Cluster expansion of a lattice gas on the stuffed kagome lattice: how to share the energy among clusters

The infinite stuffed kagome lattice consists of the integer points (x, y), of type A where x and y are both even and B elsewhere, with metric R² = x² + xy + y². Each site has an occupation n = 0 or 1, and H = Σ V nᵢnⱼ + Σ W nᵢnⱼnₖ + Σ Y nᵢnⱼnₖnₗ − Σ μ nᵢ, counting each pair once, with couplings labelled by symmetry class. W acts on every image of the equilateral triangle (0,0), (1,0), (0,1) (3/2 per site). Y acts on every image of the rhombus (0,0), (1,0), (−1,1), (0,1) (3/2 per site).

class | R² | example | pairs per site
1 | 1 | (0,0) to (1,0), A–B | 3/2
1′ | 1 | (1,0) to (0,1), B–B | 3/2
2 | 3 | (0,0) to (1,1), A–B | 3/2

Bound the ground-state energy per site, E₀, for (V₁, V₁′, V₂, W, Y, μ) = (−12, 12, 1, 1, 1, 13), (5, 2, 2, 2, 1, 5) and (10, 2, 2, 1, 1, 4).

With spatial averages θ = ⟨n⟩, P = ⟨nᵢnⱼ⟩, T = ⟨nᵢnⱼnₖ⟩ and U = ⟨nᵢnⱼnₖnₗ⟩, the energy per site is E = (3/2)V₁P₁ + (3/2)V₁′P₁′ + (3/2)V₂P₂ + (3/2)WT + (3/2)YU − (1/4)μθ_A − (3/4)μθ_B. If a cluster's energy ε averages to E over its symmetry images, then E₀ ≥ min ε. Equal shares divide each coefficient by the number of such terms in the cluster. Optimized shares, from a linear program, move weight between terms that are congruent under the lattice's symmetries. Consistent marginals also allow differences of congruent products that are not in H, which average to zero too. Every bound is checked exactly on all states. The clusters need not be nested, and a site's letter also stands for its value.

sites | cluster | terms in θ_A, θ_B, P₁, P₁′, P₂, T, U | states up to symmetry
5 | a (1,−1), b (0,0), c (1,0), d (2,0), e (0,1) | 2, 3, 4, 2, 2, 2, 1 | 24
7 | a (1,0), b (2,0), c (0,1), d (1,1), e (2,1), f (0,2), g (1,2) | 2, 5, 6, 6, 4, 4, 2 | 48
9 | a (0,0), b (1,0), c (2,0), d (0,1), e (1,1), f (2,1), g (0,2), k (1,2), l (2,2) | 4, 5, 10, 6, 6, 6, 2 | 168
12 | a (1,−1), b (2,−1), c (0,0), d (1,0), e (2,0), f (−1,1), g (0,1), k (1,1), l (2,1), m (−1,2), o (0,2), p (1,2) | 3, 9, 12, 12, 9, 9, 6 | 752

The 5-site cluster can be checked by hand. The table below lists its states up to symmetry, with their sums of the terms in θ_A, θ_B, P₁, P₁′, P₂, T, U, and their energies.
For (−12, 12, 1, 1, 1, 13), equal shares for (θ_A, θ_B, P₁, P₁′, P₂, T, U) are (−13/8, −13/4, −9/2, 9, 3/4, 3/4, 3/2), which gives ε₁ ≥ −69/4. Adding (7/16)(a + e) − (7/8)c, which averages to 0, gives ε₁′ ≥ −131/8.
For (5, 2, 2, 2, 1, 5), equal shares are (−5/8, −5/4, 15/8, 3/2, 3/2, 3/2, 3/2), which gives ε₂ ≥ −5/2. Adding (5/16)(a + e) − (5/8)c, which averages to 0, gives ε₂′ ≥ −15/8.
For (10, 2, 2, 1, 1, 4), equal shares are (−1/2, −1, 15/4, 3/2, 3/2, 3/4, 3/2), which gives ε₃ ≥ −2. Adding (1/4)(a + e) − (1/2)c, which averages to 0, gives ε₃′ ≥ −3/2.

abcde | sums of its terms | 8ε₁ | 16ε₁′ | 8ε₂ | 16ε₂′ | 4ε₃ | 4ε₃′
00000 | 0, 0, 0, 0, 0, 0, 0 | 0 | 0 | 0 | 0 | 0 | 0
00001 | 0, 1, 0, 0, 0, 0, 0 | −26 | −45 | −10 | −15 | −4 | −3
00010 | 1, 0, 0, 0, 0, 0, 0 | −13 | −26 | −5 | −10 | −2 | −2
00011 | 1, 1, 0, 0, 1, 0, 0 | −33 | −59 | −3 | −1 | 0 | 1
00100 | 0, 1, 0, 0, 0, 0, 0 | −26 | −66 | −10 | −30 | −4 | −6
00101 | 0, 2, 0, 1, 0, 0, 0 | 20 | 33 | −8 | −21 | −2 | −3
00110 | 1, 1, 1, 0, 0, 0, 0 | −75 | −164 | 0 | −10 | 9 | 7
00111 | 1, 2, 1, 1, 1, 0, 0 | −23 | −53 | 14 | 23 | 17 | 16
01000 | 1, 0, 0, 0, 0, 0, 0 | −13 | −26 | −5 | −10 | −2 | −2
01001 | 1, 1, 1, 0, 0, 0, 0 | −75 | −143 | 0 | 5 | 9 | 10
01010 | 2, 0, 0, 0, 0, 0, 0 | −26 | −52 | −10 | −20 | −4 | −4
01011 | 2, 1, 1, 0, 1, 0, 0 | −82 | −157 | 7 | 19 | 13 | 14
01100 | 1, 1, 1, 0, 0, 0, 0 | −75 | −164 | 0 | −10 | 9 | 7
01101 | 1, 2, 2, 1, 0, 1, 0 | −59 | −125 | 29 | 53 | 29 | 28
01110 | 2, 1, 2, 0, 0, 0, 0 | −124 | −262 | 10 | 10 | 22 | 20
01111 | 2, 2, 3, 1, 1, 1, 0 | −102 | −211 | 51 | 97 | 48 | 47
10001 | 0, 2, 0, 0, 0, 0, 0 | −52 | −90 | −20 | −30 | −8 | −6
10011 | 1, 2, 0, 0, 2, 0, 0 | −53 | −92 | −1 | 8 | 2 | 4
10101 | 0, 3, 0, 2, 0, 0, 0 | 66 | 132 | −6 | −12 | 0 | 0
10111 | 1, 3, 1, 2, 2, 0, 0 | 29 | 58 | 28 | 56 | 25 | 25
11001 | 1, 2, 2, 0, 0, 0, 0 | −137 | −260 | 5 | 20 | 20 | 22
11011 | 2, 2, 2, 0, 2, 0, 0 | −138 | −262 | 24 | 58 | 30 | 32
11101 | 1, 3, 3, 2, 0, 2, 1 | −31 | −62 | 70 | 140 | 55 | 55
11111 | 2, 3, 4, 2, 2, 2, 1 | −68 | −136 | 104 | 208 | 80 | 80

For (−12, 12, 1, 1, 1, 13), take vacancies only at (1,1), with periods (2,0), (0,2) (4-site cell). Its moments (θ_A, θ_B, P₁, P₁′, P₂, T, U) are (1, 2/3, 2/3, 1/3, 2/3, 1/3, 0), so E₀ ≤ −57/4. The table gives a lowest state of each cluster under equal shares, and its lower bounds. Gaps, in brackets, are relative to the ordering energy (a uniformly random configuration’s energy minus this one’s), −187/32 + 57/4 = 269/32. Consistent marginals gain nothing over optimized shares on these clusters.

sites | lowest state | equal | optimized
5 | 11011 | −69/4 (36%) | −131/8 (25%)
7 | 1110111 | −311/20 (15%) | −57/4
9 | 111101111 | −359/20 (44%) | −57/4
12 | 011111001111 | −175/12 (4.0%) | −57/4

So E₀ = −57/4. On 5 sites equal shares pick 11011, which, averaged over the cluster's symmetries, gives ⟨c⟩ = 0 but ⟨a⟩ = 1, although these are congruent.

For (5, 2, 2, 2, 1, 5), take particles only where x + y ≡ 1 mod 2 (4-site cell). Its moments are (0, 2/3, 0, 1/3, 0, 0, 0), so E₀ ≤ −3/2. Gaps, in brackets, are relative to the ordering energy, 43/32 + 3/2 = 91/32. Consistent marginals gain nothing over optimized shares on these clusters.

sites | lowest state | equal | optimized
5 | 10001 | −5/2 (35%) | −15/8 (13%)
7 | 1010101 | −2 (18%) | −3/2
9 | 010101010 | −2 (18%) | −3/2
12 | 010101001101 | −7/4 (8.8%) | −3/2

So E₀ = −3/2.

For (10, 2, 2, 1, 1, 4), take the structure found for (5, 2, 2, 2, 1, 5). Its moments are (0, 2/3, 0, 1/3, 0, 0, 0), so E₀ ≤ −1. Gaps, in brackets, are relative to the ordering energy, 113/32 + 1 = 145/32. Consistent marginals gain nothing over optimized shares on these clusters.

sites | lowest state | equal | optimized
5 | 10001 | −2 (22%) | −3/2 (11%)
7 | 1010101 | −7/5 (8.8%) | −1
9 | 010101010 | −7/5 (8.8%) | −1
12 | 010101001101 | −5/4 (5.5%) | −1

So E₀ = −1.

The linear programs for the two largest clusters took 0.07 s on 9 sites and 0.2 s on 12 sites.